A sum of squares for three coupled anharmonic coordinates

A particle in three dimensions has H = −∇² + V with V = y⁴/2 + 2z⁴ + x²/4 + xz/4 + 4yz (ħ²/2m = 1). E₀ is its lowest energy. Enclose E₀ between a sum of squares and a Gaussian.

Bounds are rounded outwards (lower ones down, upper ones up). Gaps and percentages come from the rounded numbers as printed.

For any real vector field W, H = ΣAᵢ†Aᵢ + U with Aᵢ = ∂ᵢ + Wᵢ and U = V + div W − |W|². So E₀ ≥ min U.

W = (x/3, y/3, z/3) has div W = 1 and |W|² = x²/9 + y²/9 + z²/9, so
  U = y⁴/2 + 2z⁴ + 5x²/36 + xz/4 − y²/9 + 4yz − z²/9 + 1
    = (1/2)(y² − z² − 7/9)² + (3/2)(z² − 20/27)² + (yz + 7/6)² + (5/36)(x + 9z/10)² + (2/3)(y + 5z/4)² + 43z²/240 − 1445/972
and E₀ ≥ −1445/972 > −1.49.

W = (x/3, 5y/6 + 5z/6, 5y/6 + 3z/2) has div W = 8/3 and |W|² = x²/9 + 25y²/18 + 35yz/9 + 53z²/18, so
  U = y⁴/2 + 2z⁴ + 5x²/36 + xz/4 − 25y²/18 + yz/9 − 53z²/18 + 8/3
    = (1/2)(y² − z²/6 − 25/18)² + (143/72)(z² − 361/429)² + (1/6)(yz + 1/3)² + (5/36)(x + 9z/10)² + 13z²/240 + 2141/7722
and E₀ ≥ 2141/7722 > 0.27.

Upper bound. Let ψ² be Gaussian with covariance C = [[α, κ, λ], [κ, β, ν], [λ, ν, δ]] and mean 0, so that its kinetic energy is tr C⁻¹/4. Here ⟨V⟩ = 3β²/2 + 6δ² + α/4 + λ/4 + 4ν. With α = 1, β = 1/2, δ = 1/3, κ = 0, λ = 0 and ν = −1/6, E₀ ≤ (1/4 + 3/5 + 9/10) + (3/8 + 2/3 + 1/4 − 2/3) = 19/8 < 2.38.

So 0.27 ≤ E₀ ≤ 2.38, a gap of 50% of the zero-point energy (4.25). Numerically (uncertified) E₀ ≈ 2.207. On the same scale the lower bounds −1.49 and 0.27 miss it by 87% and 46%, and the upper by 4.1%.